Moment hierarchy for the spin-2 Heisenberg model on an eight-coordinated tetragonal net, J = (1, 0.2)

Spins 2 sit on an infinite eight-coordinated tetragonal net. Its 3D cell has four sites (A1 to A4), and A2(0,0,−2) is A2 shifted by (0,0,−2) cells. Each cell's 16 bonds form two symmetry classes:
class 1, J₁ = 1: A1–A2, A1–A2(0,0,−2), A1–A4(−1,0,1), A1–A4(−1,0,−1), A2–A3(−1,0,1), A2–A3(−1,0,−1), A3–A4, A3–A4(0,0,2) (making one-dimensional strands)
class 2, J₂ = 0.2: A1–A2(0,1,0), A1–A2(0,1,−1), A1–A4, A1–A4(0,0,−1), A2–A3, A2–A3(0,0,−1), A3–A4(0,−1,0), A3–A4(0,−1,1) (making one-dimensional strands)
H = Σ J Sᵢ·Sⱼ counts each bond once, with ħ = 1. Bound the ground-state energy per site, e.

Bounds and proved ranges are rounded outwards (lower ends down, upper ends up), and a tiny safety margin can shift even round values. Gaps and percentages come from the printed numbers.

Let c₁, c₂ be the means of ⟨S·S⟩ over each class. Then e = 2c₁ + 0.4 c₂. Squares give a first bound. Their four-spin terms cancel by S×S = iS, and an unbonded pair is given its extreme S·S.
Let S be A1's spin, and L₁ the sum over A2, A2(0,0,−2), A4(−1,0,1), A4(−1,0,−1) and L₂ the sum over A2(0,1,0), A2(0,1,−1), A4, A4(0,0,−1). For U = −10.42 S − 2L₁ − 0.38 L₂ + iS×(L₁ + 0.19 L₂) and V = 20.83 + S·(L₁ + 0.19 L₂),
  0 ≤ U†·U + V² = 1085.3473 + 99.18 S·L₁ + 19.6137 S·L₂ + 10L₁² + 3.8 L₁·L₂ + 0.361 L₂².
On average S·L₁ = 4c₁, S·L₂ = 4c₂, L₁² ≤ 72, L₁·L₂ ≤ 64 and L₂² ≤ 72, so 396.72 c₁ + 78.4548 c₂ ≥ −2074.5393.
Multiplying by 0.005041 gives e ≥ −10.45776 + R, with the remainder R = 0.00014 c₁ + 0.00451 c₂ (rounded away from zero). Since c₁ ≥ −6 and c₂ ≥ −6, R ≥ −0.0279. So e ≥ −10.4857.

Any state bounds e from above. These repeat a unit along the given cell vectors, perhaps with commuting or disjoint gates on top, so that interval arithmetic can evaluate them on the infinite lattice.
optimized unit | repeated by | e ≤
four unentangled spins | (1,0,0) (0,1,0) (0,0,1) | −9.6 + 10⁻⁶
four spins with 16 commuting gates exp(−iθSᶻSᶻ), one a bond, in local axes | (1,0,0) (0,1,0) (0,0,1) | −10.0454
two 6-site clusters | (1,0,0) (0,1,0) (0,0,3) | −9.9180
two 6-site clusters joined by six 2-site gates | (1,0,0) (0,1,0) (0,0,3) | −10.0102

The matrix ⟨P†Q⟩ over any list of operators is positive semidefinite in every state. A ground state averaged over symmetries keeps its energy, so entries can be equated under translations and 16 point operations, and many vanish or coincide by spin symmetries and time reversal. Optimizing over the remaining entries, or moments, is a semidefinite program, whose dual certificate is verified in interval arithmetic. The list is centred on A1, with 1 included, and reach is the sum of an operator's sites' distances from the centre, in bonds. For example, with A1, A2, A4 as sites 0 to 2, the matrix's real part, summed over components, includes
P \ Q | S₀ | S₁ | S₂ | iS₀×S₁ | iS₀×S₂
S₀ | 6 | c₁ | c₂ | −c₁ | −c₂
S₁ | c₁ | 6 | ⟨S₁·S₂⟩ | c₁ | 0
S₂ | c₂ | ⟨S₁·S₂⟩ | 6 | 0 | c₂
iS₀×S₁ | −c₁ | c₁ | 0 | 36 − c₁ − ⟨(S₀·S₁)²⟩ | 6⟨S₁·S₂⟩ − Re⟨(S₀·S₁)(S₀·S₂)⟩
iS₀×S₂ | −c₂ | 0 | c₂ | 6⟨S₁·S₂⟩ − Re⟨(S₀·S₁)(S₀·S₂)⟩ | 36 − c₂ − ⟨(S₀·S₂)²⟩

rung | operators added (how many) | moments | e ≥ | relative gap to −10.0454 | uncertified c₁, c₂ | seconds
1 | Sᵢ to reach 1 (9) | 12 | −14.4001 | 43% | −6.00, −6.00 | <0.1
2 | Sᵢ to reach 2 (43) | 67 | −14.4001 | 43% | −6.00, −6.00 | <0.1
3 | Sᵢ·Sⱼ on bonds to reach 1 (8) | 79 | −14.4001 | 43% | −6.00, −6.00 | <0.1
4 | Sᵢ×Sⱼ on bonds to reach 1 (8) | 79 | −10.4039 | 3.6% | −4.42, −3.93 | <0.1
5 | rank-2 SᵢSⱼ on bonds to reach 1 (8) | 79 | −10.4039 | 3.6% | −4.42, −3.93 | <0.1
6 | products of spins two steps apart to reach 2 (186) | 1037 | −10.2334 | 1.9% | −4.36, −3.79 | 0.9
7 | three-spin products to reach 2 (112) | 1287 | −10.2213 | 1.8% | −4.35, −3.80 | 3
8 | Sᵢ to reach 3 (127); Sᵢ·Sⱼ on bonds to reach 3 (64); Sᵢ×Sⱼ on bonds to reach 3 (64) | 4317 | −10.1824 | 1.4% | −4.33, −3.78 | 40
Rank 2 is the symmetric traceless part of the tensor product, and pairs two steps apart get all three products. Three-spin products live on connected triples, as Sᵢ(Sⱼ·Sₖ) and Sᵢ·(Sⱼ×Sₖ). The levels of a three-arm star require c₁ + 2c₂ ≥ −14, but rungs 1, 2 and 3 have −18.00, −18.00 and −18.00. Rung 4 has −12.28.

Starting from rung 7's −10.2213, each group of operators is either dropped or extended by one shell, and the extensions' gains were used to choose rung 8:
operators | e ≥ if dropped | next reach (how many) | moments | e ≥ if extended
Sᵢ | −10.3633 | 3 (127) | 3174 | −10.1876
Sᵢ·Sⱼ on bonds | −10.2289 | 3 (64) | 2046 | −10.2204
Sᵢ×Sⱼ on bonds | −10.2404 | 3 (64) | 2752 | −10.1956
rank-2 SᵢSⱼ on bonds | −10.2213 | not run | – | –
products of spins two steps apart | −10.3716 | not run | – | –
three-spin products | −10.2334 | not run | – | –
Dropping products of spins two steps apart costs most, 0.1503 or 85% of that rung's gap. Of the extensions that were run, that of Sᵢ gains most, 0.0337 or 19% of that rung's gap. Adding Sᵢ×Sⱼ on bonds gained 3.9962 at first, but only 0.0191 of that is lost by dropping them now.

Rung 8 raises the −10.4857 worked out above to −10.1824, with a separate certificate that isn't printed. So −10.1824 ≤ e ≤ −10.0454, which is 0.4454 to 0.5824 below the unentangled state's −9.6. Quantum Monte Carlo on 768 sites at temperature 1/20 gives an uncertified −10.1391 ± 0.0025, 32% of the way from the lower bound to the upper. Minimizing and maximizing a mean under rung 7 and e ≤ −10.0454 bounds it too.
symmetry-averaged mean | rung 8, uncertified | best trial state | proved range
c₁ | −4.335 | −4.244 | −4.416 to −4.190
c₂ | −3.781 | −3.895 | −4.159 to −3.034
S·S on A1–A1(0,0,1) (2 steps) | 3.663 | not run | ≥ 2.222
S·S on A1–A3(−1,0,−1) (2 steps) | 3.993 | not run | ≥ 3.740
S·S on A1–A2(0,0,−1) (3 steps) | −3.677 | not run | −4.473 to −1.951
S·S on A1–A4(0,0,1) (3 steps) | −3.712 | not run | −4.287 to −2.600

At other values of J₂, rung 7 and a state with commuting gates, its repeating unit and angles chosen afresh for each row, give these bounds, beside the rung's uncertified means:
J₂ | e ≥ | e ≤ | relative gap | c₁ | c₂ | S·S on A1–A1(0,0,1)
−0.4 | −11.7125 | −11.5675 | 1.3% | −4.33 | 3.82 | 3.81
−0.2 | −10.2066 | −10.0294 | 1.8% | −4.36 | 3.69 | 3.68
0 | −8.8824 | −8.5152 | 4.3% | −4.44 | 0.00 | −0.01
0.4 | −11.7824 | −11.6236 | 1.4% | −4.30 | −3.98 | 3.83
0.6 | −13.3951 | −13.2327 | 1.2% | −4.25 | −4.07 | 3.87
1 | −16.6999 | −16.5077 | 1.2% | −4.17 | −4.18 | 3.90